A particle in a wavy disc with the harmonics 2, 3 and 6

A hard wall follows (1.5ρ cos t, ρ sin t), with ρ = 1 + 0.15 cos 2t + 0.05 cos 3t − 0.02 cos 6t. Bound the lowest eigenvalue λ of the continuum −∇² inside.

Bounds, including those on the sums u and v, are rounded outwards (lower ones down, upper ones up). Percentages come from the printed bounds.

The area is 1.51905π, so Faber–Krahn gives λ ≥ 3.807. In polar coordinates, these two sums solve −∇²ψ = k²ψ exactly, for k = 2.14 and 2.22:

u = J₀(2.14r) − 0.1 J₁(2.14r) cos θ + 0.95 J₂(2.14r) cos 2θ + 0.23 J₃(2.14r) cos 3θ + 0.34 J₄(2.14r) cos 4θ − 0.36 J₅(2.14r) cos 5θ − 3.1 J₆(2.14r) cos 6θ
v = J₀(2.22r) − 0.18 J₁(2.22r) cos θ + 0.91 J₂(2.22r) cos 2θ + 0.13 J₃(2.22r) cos 3θ + 0.24 J₄(2.22r) cos 4θ − 0.35 J₅(2.22r) cos 5θ − 2.3 J₆(2.22r) cos 6θ

Along the part of the wall that symmetry doesn't repeat, with each term rounded to three decimals and left out if that gives zero:

t | r, θ | u on the wall | v on the wall
0° | 1.770, 0.0° | −0.402 − 0.002 + 0.391 + 0.096 + 0.085 − 0.039 − 0.117 = 0.012 | −0.401 + 0.007 + 0.347 + 0.055 + 0.065 − 0.043 − 0.104 = −0.074
15° | 1.715, 10.1° | −0.397 − 0.007 + 0.386 + 0.081 + 0.060 − 0.022 − 0.049 = 0.052 | −0.403 − 0.002 + 0.348 + 0.047 + 0.046 − 0.025 − 0.043 = −0.032
30° | 1.524, 21.1° | −0.336 − 0.022 + 0.339 + 0.037 + 0.006 + 0.006 + 0.032 = 0.062 | −0.361 − 0.031 + 0.318 + 0.022 + 0.005 + 0.006 + 0.029 = −0.012
45° | 1.230, 33.7° | −0.112 − 0.038 + 0.169 − 0.011 − 0.021 + 0.009 + 0.016 = 0.012 | −0.156 − 0.065 + 0.165 − 0.006 − 0.017 + 0.010 + 0.015 = −0.054
60° | 0.980, 49.1° | 0.169 − 0.037 − 0.051 − 0.028 − 0.013 + 0.001 − 0.002 = 0.039 | 0.125 − 0.066 − 0.051 − 0.017 − 0.011 + 0.002 − 0.002 = −0.020
75° | 0.869, 68.1° | 0.305 − 0.022 − 0.220 − 0.023 − 0.002 − 0.002 = 0.036 | 0.265 − 0.039 − 0.221 − 0.014 − 0.002 − 0.001 = −0.012
90° | 0.870, 90.0° | 0.304 − 0.305 + 0.009 + 0.002 = 0.010 | 0.264 − 0.307 + 0.007 + 0.002 = −0.034
105° | 0.943, 111.9° | 0.214 + 0.021 − 0.245 + 0.028 + 0.001 + 0.002 − 0.003 = 0.018 | 0.171 + 0.038 − 0.245 + 0.017 + 0.003 − 0.002 = −0.018
120° | 1.094, 130.9° | 0.033 + 0.035 − 0.057 + 0.036 − 0.019 − 0.002 − 0.004 = 0.022 | −0.012 + 0.061 − 0.057 + 0.022 − 0.015 − 0.002 − 0.003 = −0.006
135° | 1.320, 146.3° | −0.195 + 0.033 + 0.175 + 0.012 − 0.026 − 0.012 + 0.024 = 0.011 | −0.235 + 0.055 + 0.170 + 0.007 − 0.021 − 0.013 + 0.021 = −0.016
150° | 1.524, 158.9° | −0.336 + 0.022 + 0.339 − 0.037 + 0.006 − 0.006 + 0.032 = 0.020 | −0.361 + 0.031 + 0.318 − 0.022 + 0.005 − 0.006 + 0.029 = −0.006
165° | 1.611, 169.9° | −0.372 + 0.016 + 0.414 − 0.075 + 0.051 + 0.017 − 0.036 = 0.015 | −0.389 + 0.019 + 0.383 − 0.044 + 0.039 + 0.019 − 0.032 = −0.005
180° | 1.620, 180.0° | −0.375 + 0.015 + 0.439 − 0.088 + 0.068 + 0.028 − 0.075 = 0.012 | −0.391 + 0.017 + 0.405 − 0.052 + 0.053 + 0.031 − 0.067 = −0.004

A fine grid with a bound on the second derivative proves u ≥ 0.0094 and v ≤ −0.0035 on the whole wall. As v(0) = 1, a nodal domain of v lies inside, so λ ≤ 2.22² = 4.9284. If u were negative somewhere inside, that nodal domain would have the level 2.14², and so by Faber–Krahn an area of at least 1.262π. For r ≤ 0.55, |Jₘ(x)| ≤ (x/2)ᵐ/m! gives u ≥ J₀(1.177) − 0.234 > 0. The remaining area 1.21655π is too small. So u is positive, and by Barta λ ≥ 2.14² = 4.5796. Linear programs for the coefficients, which must leave a margin for the gaps in the grid, give:

highest order | lower | upper | gap/upper | time
0 | 1.84 | none found | – | 0.2 s
1 | 2.00 | 7.65 | 74% | 0.3 s
2 | 4.44 | 5.03 | 12% | 0.4 s
4 | 4.56 | 4.97 | 8.2% | 0.8 s
7 | 4.66 | 4.88 | 4.5% | 0.9 s
11 | 4.741 | 4.791 | 1.0% | 1.3 s
17 | 4.753 | 4.778 | 0.52% | 1.8 s

The best lower bound, 4.753, beats Faber–Krahn by 25%.